Quantum bond vibrations in an acyclic C₁₃H₁₅ skeleton

In a Su–Schrieffer–Heeger model without Coulomb terms, 13 π electrons in all, each of spin ½, move on 13 carbon atoms, bonded along 1–2–3–4–5–6–7–8–9, 3–13, 4–12, 5–10–11. The one-electron matrix h has −t on each of the 12 bonds, and each t is the coordinate of its own untruncated oscillator, with the potential (t − 1)²/κ and the quantum ω. In units of an unstrained bond's hopping, κ = 0.5 and ω = 0.05. Enclose the ground energy E, counted from the free oscillators' zero-point energy.

Bounds are rounded outwards (lower ones down, upper ones up), and both terms of a bond's energy are rounded so as to lower it. The tables' gaps come from the printed numbers.

At t = 1, det(x + h) = x(x − 1)(x + 1)(x¹⁰ − 11x⁸ + 41x⁶ − 61x⁴ + 32x² − 5). The occupied Hückel levels are −2.226, −1.757, −1.458, −1.000, −0.743, −0.527, 0, the last singly, which before rounding give −15.424. A Lewis structure that doubles 1–2, 3–13, 4–12, 6–7, 8–9, 10–11, at t = 1.5, gives E ≤ −6·2.5 = −15.

At any geometry the electrons' energy is at least −tr|X|, with X = h − μ, and tr|X| ≤ tr(A + XA⁻¹X)/2 for every matrix A > 0. That is quadratic in the t's, so H lies above a set of softened harmonic oscillators. For μ = 0 and a diagonal A, each atom adds −A/2. A bond gains −ct², with c the mean of 1/A on its two atoms, and its ground energy is −c/(1 − κc) + (ω/2)(√(1 − κc) − 1).
A = 1.9, as in McClelland's bound, gives E ≥ −13·0.95 − 12(0.7143 + 0.0036) = −20.9648. Better, take A = 1.4 on the five atoms with one bond, 1.9 on the five atoms with two bonds and 2.3 on the three atoms with three bonds:
three bonds of type 1–2: c = 165/266, 1 − κc = 367/532, energy −0.8992 − 0.0043
two bonds of type 1–3: c = 185/322, 1 − κc = 459/644, energy −0.8062 − 0.0039
two bonds of type 2–2: c = 10/19, 1 − κc = 14/19, energy −0.7143 − 0.0036
three bonds of type 2–3: c = 210/437, 1 − κc = 332/437, energy −0.6326 − 0.0033
two bonds of type 3–3: c = 10/23, 1 − κc = 18/23, energy −0.5556 − 0.0029
So E ≥ −(5·1.4 + 5·1.9 + 3·2.3)/2 − 3·0.9035 − 2·0.8101 − 2·0.7179 − 3·0.6359 − 2·0.5585 = −20.4912.

From above, relaxing the bonds to t = 1 + κp, with p the bond order, moves the levels to −2.83, −2.31, −1.95, −1.44, −1.09, −0.84, 0, at an elastic cost of 2.751. From the unrounded levels, that determinant gives E ≤ −18.143, and mixing in states with one phonon and one electron–hole pair gives E ≤ −18.158 (20 ms). The tables give upper minus lower bound relative to the upper bound's gain over Hückel, here 2.734. The choice A = |X|, with μ at the Fermi level, makes the inequality exact at one geometry, but here μ lies on the half-filled level, so |X| is singular. The first two rows are worked above, and the last bound is a separate certificate with a full matrix A.
A | E ≥ | gap
a number | −20.9648 | 103%
by number of bonds | −20.4912 | 85%
optimized (10 ms) | −18.331 | 6.3%

The optimized A leaves frequencies of 0.27, 0.36, 0.39, 0.41, 0.74, 0.78, 0.81, 0.83, 0.85, 0.86, 0.87, 0.88 times ω. Against the determinant it loses 0.188, 47% of that in the potential's minimum and 53% in zero-point energy, while the phonon admixture gains 0.015. Uncertified:
bonds | relaxed t | mean t in the lower bound
1–2 | 1.47 | 1.46
2–3 | 1.18 | 1.18
3–4 | 1.16 | 1.16
3–13 | 1.44 | 1.44
4–5 | 1.21 | 1.21
4–12 | 1.41 | 1.41
5–6 | 1.29 | 1.29
5–10 | 1.23 | 1.23
6–7 | 1.36 | 1.36
7–8 | 1.24 | 1.24
8–9, 10–11 | 1.43 | 1.43

one change | range of relaxed t | E ≥, optimized A | E ≤ | gap
ω = 0.03 | as above | −18.289 | −18.152 | 5.0%
ω = 0.3 | as above | −18.726 | −18.221 | 18%
ω = 0.5 | as above | −18.993 | −18.262 | 26%
ω = 1 | as above | −19.596 | −18.343 | 43%
κ = 0.1 | 1.04 to 1.09 | −16.024 | −15.966 | 11%
κ = 0.2 | 1.07 to 1.18 | −16.600 | −16.510 | 8.3%
κ = 0.3 | 1.10 to 1.28 | −17.176 | −17.057 | 7.3%
κ = 1.2 | 1.33 to 2.15 | −22.460 | −22.069 | 5.9%
κ = 1.5 | 1.38 to 2.44 | −24.271 | −23.768 | 6.0%